4 to 40 fermions held together by springs and Coulomb repulsion

N identical fermions move in the three-dimensional continuum at zero total momentum, with H = Σpᵢ²/2m + Σv(rᵢⱼ) over all pairs and v(r) = r² + 3/r. Units are ħ = m = 1. They have two spin states. Bound the bottom E of the spectrum when these hold 2 + 2, 3 + 3, 6 + 6 or 20 + 20 particles.

Bounds are rounded outwards (lower ones down, upper ones up), with each boson energy in the summary rounded up. Gaps come from the printed numbers.

Pairs. At zero total momentum H is the sum over pairs of ap² + v with a = 2/N (Hall–Post), so an even pair is above that operator's lowest even level, and an odd pair above its lowest odd one. Even pairs outnumber odd ones by at most Σ(column − row) over the Young diagram whose columns are the spin populations.
Stars. H is also half the sum, over each choice of a central particle, of the others moving independently around it in ap² + v with a = 1/(N − 1) (Lévy-Leblond). They must fill its levels by Pauli's rule. Let Fₙ be the sum of the lowest n states; labels such as 1p count the levels within a partial wave. A spin state with n particles then contributes [(N − n)Fₙ + nFₙ₋₁]/2.
Upper bounds come from determinants of oscillator orbitals, the lowest being exp(−r²/2s), filled in the order x, y, z, xx, xy, xz, yy, …. With Q quanta, their internal kinetic energy is (Q + (3/2)(N − 1))/2s, and their potential energy is a sum of Talmi integrals Iₖ, the means of v in the densities r²ᵏ exp(−r²/2s). As v is convex in r², any tangent α + λr² lies below it, and that solvable problem bounds E from the same side (envelope theory).

N = 2 + 2. At a = 1/2 the even and odd levels are at least 5.244 and 5.954. The diagram gives 0, so at least 3 of the 6 pairs are odd, and E ≥ 3 × 5.244 + 3 × 5.954 ≥ 33.59. At a = 1/3 the lowest states are at or above 4.987 (1s) and 5.482 (1p ×3), so E ≥ 2 F₂ + 2 F₁ = 2 × 10.469 + 2 × 4.987 ≥ 30.91. The determinant has Q = 2 and ⟨H⟩ = 3.25/s + (11/4)I₀ + (5/2)I₁ + (3/4)I₂. At s = 0.536, I₀, I₁, … ≈ 4.877, 4.860, 5.496, so ⟨H⟩ ≈ 6.063 + 29.684 and E ≤ 35.75. The tangent at r = 1.46 has α ≈ 3.082 and λ ≈ 0.5180, so E ≥ 6α + 6.5√(8λ) ≥ 31.72.

N = 3 + 3. At a = 1/3 the even and odd levels are at least 4.987 and 5.482. The diagram gives −3, so at least 9 of the 15 pairs are odd, and E ≥ 6 × 4.987 + 9 × 5.482 ≥ 79.26. At a = 1/5 the lowest states are at or above 4.738 (1s) and 5.045 (1p ×3), so E ≥ 3 F₃ + 3 F₂ = 3 × 14.828 + 3 × 9.783 ≥ 73.83. The determinant has Q = 4 and ⟨H⟩ = 5.75/s + 5I₀ + 8I₁ + 2I₂. At s = 0.467, I₀, I₁, … ≈ 4.904, 4.670, 5.137, so ⟨H⟩ ≈ 12.313 + 72.154 and E ≤ 84.47. The tangent at r = 1.4 has α ≈ 3.214 and λ ≈ 0.4534, so E ≥ 15α + 11.5√(12λ) ≥ 75.03.

N = 6 + 6. At a = 1/6 the even and odd levels are at least 4.665 and 4.922. The diagram gives −24, so at least 45 of the 66 pairs are odd, and E ≥ 21 × 4.665 + 45 × 4.922 ≥ 319.4. At a = 1/11 the lowest states are at or above 4.467 (1s), 4.610 (1p ×3) and 4.866 (1d ×5), so E ≥ 6 F₆ + 6 F₅ = 6 × 28.029 + 6 × 23.163 ≥ 307.1. The determinant has Q = 14 and ⟨H⟩ = 15.25/s + (897/64)I₀ + (609/16)I₁ − (33/32)I₂ + (189/16)I₃ + (201/64)I₄. At s = 0.362, I₀, I₁, … ≈ 5.0644, 4.4623, 4.6558, 5.0767, 5.5986, so ⟨H⟩ ≈ 42.13 + 313.58 and E ≤ 355.8. The tangent at r = 1.35 has α ≈ 3.333 and λ ≈ 0.3903, so E ≥ 66α + 30.5√(24λ) ≥ 313.3.

N = 20 + 20. At a = 1/20 the even and odd levels are at least 4.326 and 4.404. The diagram gives −360, so at least 570 of the 780 pairs are odd, and E ≥ 210 × 4.326 + 570 × 4.404 ≥ 3418. At a = 1/39 the lowest states are at or above 4.212 (1s), 4.252 (1p ×3), 4.330 (1d ×5), 4.441 (1f ×7) and 4.581 (1g ×9), so E ≥ 20 F₂₀ + 20 F₁₉ = 20 × 88.029 + 20 × 83.448 ≥ 3429. The determinant has Q = 90 and ⟨H⟩ = 74.25/s + ⟨V⟩. At s = 0.24, ⟨H⟩ ≈ 309.4 + 3667.0 and E ≤ 3977. The tangent at r = 1.27 has α ≈ 3.5433 and λ ≈ 0.26772, so E ≥ 780α + 148.5√(80λ) ≥ 3451.

Summary. The first bound puts every pair in the even level. The gap is between the best lower bound and the upper one, relative to the trial state's kinetic energy.
N | no Pauli rule | parity | stars | envelope | upper bound | gap
2 + 2 | 31.46 | 33.59 | 30.91 | 31.72 | 35.75 | 36% (parity)
3 + 3 | 74.80 | 79.26 | 73.83 | 75.03 | 84.47 | 42% (parity)
6 + 6 | 307.8 | 319.4 | 307.1 | 313.3 | 355.8 | 86% (parity)
20 + 20 | 3374 | 3418 | 3429 | 3451 | 3977 | 170% (envelope)
Subtracting the energy of a Gaussian state of as many bosons proves that antisymmetry costs at least 33.59 − 32.97 = 0.62 for N = 4; for the rest it proves nothing.